Cutting a C₁₂H₈ hydrocarbon with two pentagons and one hexagon into fragments: lower bounds in the Hubbard model

The molecule is C₁₂H₈, with the SMILES C=C1C=C2C=CC3=C2C(=C1)C=C3. Its 12 carbons, numbered in that order, have one π orbital each, and the 14 bonds are 1–2–…–10, 11–12, 2–10, 4–8, 7–12 and 9–11. The Hamiltonian is H = −t Σ hᵢⱼ + U Σ nᵢ↑nᵢ↓, where hᵢⱼ = Σσ (c†ᵢσ cⱼσ + h.c.) hops along a bond. Here t = 1 and U = 4, so energies are in units of t.

We bound E₀, the lowest energy of this finite lattice model with 12 π electrons, using interacting pieces of at most six atoms.

Bounds are rounded outwards (lower ones down, upper ones up, after a tiny safety margin that can shift even round values), unless marked “about”. Gaps and percentages come from the printed numbers.

From above, the best determinant found, with Sᶻ = 1, gives −6.098 and a Lanczos vector of spin 0 over 853,776 determinants gives E₀ ≤ −7.341, with a hopping energy of −12.5. For a lower bound, put xᵢ = nᵢ − 1 and qᵢ = xᵢ²/2. Since Σxᵢ = 0, the on-site terms equal 4Σqᵢ, and any multiple μΣxᵢ can be subtracted. If H is cut into pieces, E₀ is at least the sum of their lowest eigenvalues, each taken over all electron numbers N and spins S (Anderson's bound).

Start with the stars (an atom and its neighbours). A piece that lies inside a larger one is dropped. Each term is shared equally among those of the 11 pieces that contain it. Here μ = 0. Like pieces share a row.

piece | how many | N, S | energy ≥
−h₁₂ − (1/2)(h₂₃ + h₂,₁₀) + 4q₁ + (4/3)(q₂ + q₃ + q₁₀) | 1 | 4, 1 | −1.409
−(1/2)(h₂₃ + h₃₄) + (4/3)(q₂ + q₃) + q₄ | 6 | 3, 1/2 | −0.825
−(1/2)(h₃₄ + h₄₅ + h₄₈) + (4/3)(q₃ + q₅) + q₄ + q₈ | 3 | 4, 1 | −1.116
−(1/2)(h₄₈ + h₇₈ + h₈₉) + q₄ + q₇ + q₈ + q₉ | 1 | 4, 1 | −1.171

So E₀ ≥ −1.409 − 6×0.825 − 3×1.116 − 1.171 = −10.878. The pieces' ground states disagree: ⟨h₂₃⟩ is 0.76 in {1, 2, 3, 10} but 1.17 in {2, 3, 4} (the symmetry-averaged trial state has 0.77), and ⟨q₃⟩ is 0.048 in {1, 2, 3, 10} but 0.150 in {2, 3, 4} (the trial state has 0.107). Moving a little of a term to the piece where it contributes the higher energy raises the sum.

The next table tunes the shares, then adds a free-electron piece that spans the whole graph (its minimum is −Σ|one-electron levels|), and then lets overlapping pieces trade terms Sᵢ·Sⱼ, xᵢxⱼ and longer hops that cancel in the sum. Each entry has its own tuned μ. A linking piece is a bond that those rings miss, with its neighbours if that makes at most six.

pieces | how many | atoms in each | equal | tuned | free piece | trades | gap/hopping energy | seconds
bonds | 14 | 2 | −18.54 | −18.47 | −13.36 | −13.36 | 48% | 1.2
stars | 11 | 3–4 | −10.88 | −9.34 | −9.34 | −9.23 | 15% | 4.2
connected triples | 21 | 3 | −12.24 | −11.18 | −10.79 | −10.60 | 26% | 5.0
pentagons and hexagons with linking pieces | 4 | 4–6 | −9.66 | −9.21 | −9.15 | −9.03 | 14% | 9.3
connected sets of four | 35 | 4 | −12.06 | −9.25 | −9.25 | −8.64 | 10% | 18
bonds with all their neighbours | 13 | 4–6 | −10.55 | −8.85 | −8.85 | −8.17 | 6.6% | 32

For the bonds with all their neighbours, the three steps remove 53%, 0% and 21% of the equal shares' gap. The connected sets of four end above the pentagons and hexagons with linking pieces, although the latter have up to six atoms. Without the free piece, the tuned bonds do worse than simply dropping U, which gives about −16.05.

Here is a whole certificate on the bonds with all their neighbours, with the shares from the column “tuned” rounded. Here μ = 0. Four pieces are left with no terms. Copies are images under the symmetry (3↔10, 4↔9, 5↔11, 6↔12). A piece's slack is its mean in the symmetry-averaged trial state less its bound.

piece | copies | N, S | energy ≥ | slack
−0.5h₁₂ − 0.6h₂₃ − 0.4h₂,₁₀ − 0.2h₃₄ + 2(q₁ + q₂) + 2.2q₃ − 0.2q₄ + 0.5q₁₀ | 2 | 4, 1 or 6, 1 | −1.036 | 0.132
−0.5(h₃₄ + h₅₆) − 0.8h₄₅ − 0.3h₄₈ + 0.8q₃ + 2.5q₄ + 3.2q₅ + 0.5q₆ − 0.1q₈ | 2 | 4, 0 or 6, 0 | −1.412 | 0.251
−0.3h₃₄ − 0.2(h₄₅ + h₇₈ + h₈₉) − 0.5h₄₈ + 0.5q₃ + 1.7q₄ + 0.1q₅ + 1.9q₈ | 2 | tie, 5 to 7 electrons | −0.849 | 0.163
0.2(q₇ + q₈) | 1 | 2, 0 or 2, 1 | −0.001 | 0.050
−0.5h₅₆ − 0.7h₆₇ − 0.3(h₇₈ + h₇,₁₂) + 0.7q₅ + 3.4q₆ + 1.9q₇ + 0.1(q₈ + q₁₂) | 2 | 5, 1/2 | −1.181 | 0.238

So E₀ ≥ −2×1.036 − 2×1.412 − 2×0.849 − 0.001 − 2×1.181 = −8.957. The slacks of all copies add up to 1.618, which is this certificate's gap up to rounding, and 31% of that lies in the piece on {3, 4, 5, 6, 8} and its image. The best entry in the table of all the cuts gives −8.17 ≤ E₀ ≤ −7.341.